Power iteration with two-sided bounds for the spin-1/2 XXZ model on a tree of six sites

The bonds ⟨ij⟩ are 1–2, 2–3, 3–4, 3–5, 3–6. H = Σ J [SᵢˣSⱼˣ + SᵢʸSⱼʸ + Δ SᵢᶻSⱼᶻ], in the sector whose total Sᶻ is N below its maximum. Enclose the lowest eigenvalue E₀ for
  (a) N = 3; J = 4; Δ = 1
  (b) N = 3; J = 4; Δ = 0
  (c) N = 3; J = 4; Δ = 4
  (d) N = 3; J = 16 on 2–3 and 4 elsewhere; Δ = 0

Bounds are rounded outwards (lower ones down, upper ones up). Percentages come from the rounded numbers as printed.

(a) Turn sites 1 and 3 by π about z, which reverses the sign of the transverse terms (Marshall). No off-diagonal element is positive, so by Perron–Frobenius some ground state is nonnegative and has every symmetry. Up to the site permutations (4 5 6) and (4 5), and flipping all spins, the amplitudes (with their weights) are ψ₁ on ↓↓↓↑↑↑ (2), ψ₂ on ↓↓↑↓↑↑ (6), ψ₃ on ↓↑↓↓↑↑ (6), ψ₄ on ↓↑↑↓↓↑ (6). The weight w counts the configurations that share an amplitude. H is symmetric for the squared norm Σ wψ², and ⟨H⟩ = Σ wψ(Hψ)/Σ wψ². On the amplitudes, H acts as
  (Hψ)₁ = −ψ₁ − 6ψ₂
  (Hψ)₂ = −2ψ₁ + ψ₂ − 2ψ₃
  (Hψ)₃ = −2ψ₂ − 3ψ₃ − 6ψ₄
  (Hψ)₄ = −6ψ₃ − ψ₄

For any positive ψ, E₀ lies between the least and the greatest ratio Hψ/ψ (Collatz–Wielandt), taken entry by entry. A well-chosen constant minus H amplifies the ground state. Apply 3 − H repeatedly, removing common factors. Each row gives valid bounds, rounded outwards, with the first entry that sets each, and the best are kept:
ψ | Hψ | least ratio | greatest ratio
(1, 1, 1, 1) | (−7, −3, −11, −7) | −11.0000 (ψ₃) | −3.0000 (ψ₂)
(5, 3, 7, 5) | (−23, −21, −57, −47) | −9.4000 (ψ₄) | −4.6000 (ψ₁)
(19, 15, 39, 31) | (−109, −101, −333, −265) | −8.5484 (ψ₄) | −5.7368 (ψ₁)
(83, 73, 225, 179) | (−521, −543, −1895, −1529) | −8.5419 (ψ₄) | −6.2771 (ψ₁)
The last ψ has ⟨H⟩ = −4524716/541748 ≤ −8.3520.

Hence −8.5419 ≤ E₀ ≤ −8.3520, a gap of 3.5% of the trial energy's depth below the best unsymmetrized configuration (at −3). Numerically (uncertified) E₀ ≈ −8.3880, so the lower bound has 81% of the slack.

(b) Now
  (Hψ)₁ = −6ψ₂
  (Hψ)₂ = −2ψ₁ − 2ψ₃
  (Hψ)₃ = −2ψ₂ − 6ψ₄
  (Hψ)₄ = −6ψ₃

Apply 4 − H repeatedly:
ψ | Hψ | least ratio | greatest ratio
(1, 1, 1, 1) | (−6, −4, −8, −6) | −8.0000 (ψ₃) | −4.0000 (ψ₂)
(5, 4, 6, 5) | (−24, −22, −38, −36) | −7.2000 (ψ₄) | −4.8000 (ψ₁)
(22, 19, 31, 28) | (−114, −106, −206, −186) | −6.6452 (ψ₃) | −5.1818 (ψ₁)
(101, 91, 165, 149) | (−546, −532, −1076, −990) | −6.6443 (ψ₄) | −5.4059 (ψ₁)
(475, 448, 868, 793) | (−2688, −2686, −5654, −5208) | −6.5675 (ψ₄) | −5.6589 (ψ₁)
The last ψ has ⟨H⟩ = −63999264/9949112 ≤ −6.4326.

Hence −6.5675 ≤ E₀ ≤ −6.4326, a gap of 2.1% of the trial energy's depth below the best unsymmetrized configuration (at 0). Numerically E₀ ≈ −6.4514, so the lower bound has 86% of the slack.

(c) Now
  (Hψ)₁ = −4ψ₁ − 6ψ₂
  (Hψ)₂ = −2ψ₁ + 4ψ₂ − 2ψ₃
  (Hψ)₃ = −2ψ₂ − 12ψ₃ − 6ψ₄
  (Hψ)₄ = −6ψ₃ − 4ψ₄

Apply 3 − H repeatedly:
ψ | Hψ | least ratio | greatest ratio
(1, 1, 1, 1) | (−10, 0, −20, −10) | −20.0000 (ψ₃) | 0.0000 (ψ₂)
(13, 3, 23, 13) | (−70, −60, −360, −190) | −20.0000 (ψ₂) | −5.3846 (ψ₁)
(109, 69, 429, 229) | (−850, −800, −6660, −3490) | −15.5245 (ψ₃) | −7.7981 (ψ₁)
The last ψ has ⟨H⟩ = −22454600/1471220 ≤ −15.2625.

Hence −15.5245 ≤ E₀ ≤ −15.2625, a gap of 8.0% of the trial energy's depth below the best unsymmetrized configuration (at −12). Numerically E₀ ≈ −15.3813, so the lower bound has 55% of the slack.

(d) Now
  (Hψ)₁ = −6ψ₂
  (Hψ)₂ = −2ψ₁ − 8ψ₃
  (Hψ)₃ = −8ψ₂ − 6ψ₄
  (Hψ)₄ = −6ψ₃

Apply 7 − H repeatedly:
ψ | Hψ | least ratio | greatest ratio
(1, 1, 1, 1) | (−6, −10, −14, −6) | −14.0000 (ψ₃) | −6.0000 (ψ₁)
(13, 17, 21, 13) | (−102, −194, −214, −126) | −11.4118 (ψ₂) | −7.8461 (ψ₁)
(193, 313, 361, 217) | (−1878, −3274, −3806, −2166) | −10.5430 (ψ₃) | −9.7305 (ψ₁)
The last ψ has ⟨H⟩ = −17937408/1726772 ≤ −10.3878.

Hence −10.5430 ≤ E₀ ≤ −10.3878, a gap of 1.5% of the trial energy's depth below the best unsymmetrized configuration (at 0). Numerically E₀ ≈ −10.3923, so the lower bound has 97% of the slack.